The saturation field of the spin-½ Ising–Heisenberg trimerized chain

Each cell n ∈ ℤ has spins aₙ, bₙ and cₙ of length ½ (ħ = 1), and

H = H₀ − h Sᶻ_total, with H₀ = Σₙ [aᶻₙbᶻₙ + bᶻₙcᶻₙ + 0.5 cₙ·aₙ₊₁].

Bracket h_sat, the least h at which the polarized state is a ground state.

Upper bounds are rounded up, after adding a tiny safety margin.

The polarized state has ⟨H₀⟩ = 2 × 1/4 + 0.5 × 1/4 = 0.625 per cell. A magnon (one spin lowered by a step) of momentum k costs an eigenvalue of h + T, where the Hermitian matrix T has

T_aa = −0.75, T_bb = −1, T_cc = −0.75, T_ab = 0, T_ac = 0.25 e^(−ik), T_bc = 0.

At every k, det(h + T) = (h − 1)²(h − 0.5). The largest root in h is the same at every k (a flat band). Below it a magnon lowers the energy, so h_sat ≥ h₁ = 1.

For each spin let ν = ½ − Sᶻ and β = S⁺. Then, summing the quadratic form over sites, H = const + β†(h + T)β + V, with

V = Σₙ [ν(aₙ)ν(bₙ) + ν(bₙ)ν(cₙ) + 0.5 ν(cₙ)ν(aₙ₊₁)].

At h = 1, with |A|² = A†A, β†(h + T)β = Σₙ [(1/4) |c⁺ₙ + a⁺ₙ₊₁|²]. Every part is nonnegative at h₁, so h_sat = h₁ exactly.

For comparison, H is the sum of the translates of

K = aᶻ₁bᶻ₁ + bᶻ₁cᶻ₁ + (1/2) c₁·a₂ − h[(1/2) (aᶻ₁ + aᶻ₂) + bᶻ₁ + cᶻ₁],

whose polarized state lies below all its states with 1, 2, 3 and 4 magnons beyond h ≈ 1.00000, 1.00000, 0.500 and 0.000, so h_sat ≤ 1.00001.

With coupling g on cₙ·aₙ₊₁, the cluster a₁…c₂ confirms each h₁ as h_sat to 0.00001:

g | h₁ | reached at
−0.5 | 1 | every k
0.25 | 1 | every k
0.75 | 1.25 | every k
1 | 1.5 | every k
1.5 | 2 | every k
2 | 2.5 | every k